Stark shift of HSCl at 15 kV/cm

Treat HSCl as a rigid rotor with principal axes a, b and c, ignoring nuclear spin. Its calculated dipole (B3LYP/def2-TZVPPD) is 0.86 D along the a axis and 0.8 D along the b axis. With no angular momentum about the field, a state is a function of the field's direction n = (x, y, z) in the frame (a, b, c). In GHz, with its rounded rotational constants, a coupling of 0.5034 per D·kV/cm and L = −i n×∇ on the unit sphere,

H = 290.8 L_x² + 7.033 L_y² + 6.867 L_z² − 6.49x − 6.04y.

Bound its lowest eigenvalue E, and how well 15 kV/cm orients the dipole. All claims are about this model, not about experiment.

Bounds, including derived ones and any figure marked "at least", are rounded outwards (lower ones down, upper ones up), and the field term's minimum is rounded down. Gaps and percentages come from the printed bounds.

The field term alone gives E ≥ −8.86576. To use the kinetic energy, take Barta's bound E ≥ min Hψ/ψ with ψ = exp(k·n). The linear part of this local energy is (13.9k_x − 6.49)x + (297.667k_y − 6.04)y, when k_z = 0, and the rest is −290.8(n×k)_x² − 7.033(n×k)_y² − 6.867(n×k)_z². Cancelling the linear part, with k ≈ (0.467, 0.0203, 0), proves E ≥ −1.653. The better choice k = (0.4, 0.02, 0) has

Hψ/ψ ≈ −0.93x − 0.0867y − 0.0027x² + 0.1099xy − 1.0987y² − 1.2416z².

Add 1.242(x² + y² + z² − 1), which is zero, and complete the squares:

1.239(x + 0.04433y − 0.3752)² + 0.1408(y − 0.1613)² + 0.0004z² − 1.4201.

Done in exact fractions, this gives E ≥ −1.421.

From above, k = (0.44, 0.02, 0) has |⟨n⟩| = coth 2|k| − 1/(2|k|) = 0.279487, with |k| = 0.440454, and energy (0.279487/0.440454)(6.95·0.44² + 148.8335·0.02² − 6.49·0.44 − 6.04·0.02). Hence E ≤ −0.9970.

For a convergent ladder, keep the spherical harmonics up to J, and within the rest replace the field term by its minimum, about −8.86576. That lowers H and leaves only shell J + 1 coupled; higher shells lie above 6.867(J + 2)(J + 3) − 8.86576. At J = 0 the coupled levels solve E = −6.49²/[3(5.034 − E)] − 6.04²/[3(288.801 − E)], the rest of shell 1 lies at 288.967, and the bound is the least of all these.

J | lower | Ritz (upper) | gap/|E| | time
0 | −2.1 | 0 | 210% | 4 ms
1 | −1.005 | −0.984 | 2.1% | 5 ms
2 | −1.000830 | −1.000775 | 0.0055% | 6 ms
3 | −1.0008249 | −1.0008248 | 1.0×10⁻⁵% | 5 ms

So the exponentials miss E by 42% from below and 0.38% from above, and the ladder passes them at J = 1 and J = 2. Second-order perturbation theory, −(6.49²/13.9 + 6.04²/297.667)/3 = −1.0509, is too low by at least 0.050. Harmonic libration about the field, with quanta 11.03 and 49.60, gives half their sum less 8.86576, or 21.449, too high by at least 22. Taken alone, the dipole along a gives [−0.96180, −0.96179] and the dipole along b gives [−0.040857, −0.040856]; their sum is too low by at least 0.0018.

E is concave in the field, and its slope against the relative field is −√(6.49² + 6.04²)⟨cos⟩, for the angle between dipole and field. At 14.85 and 15.15 kV/cm it is at least −0.98179 and −1.02003, against at most −1.00082 midway. So (−0.98179 + 1.00082)/0.01 ≤ √(6.49² + 6.04²)⟨cos⟩ ≤ (−1.00082 + 1.02003)/0.01, and for HSCl ⟨cos⟩ lies in [0.2146, 0.2167]. The last Ritz state has ⟨n⟩ = (0.283, 0.013, 0), uncertified, for a dipole along (0.732, 0.681, 0). The next eigenvalue of this H, 13.9 above E without a field, lies in [14.43095, 14.43096] by the last row's matrices, which is 15.4317 to 15.4318 above it.

Gaps and ratios use the printed bounds unless stated. Intermediate decimals and uncertified values are each rounded from full precision, but the libration estimate uses the printed ones. The comparisons with E use the table's best bounds, which are tighter than the worked exponentials'.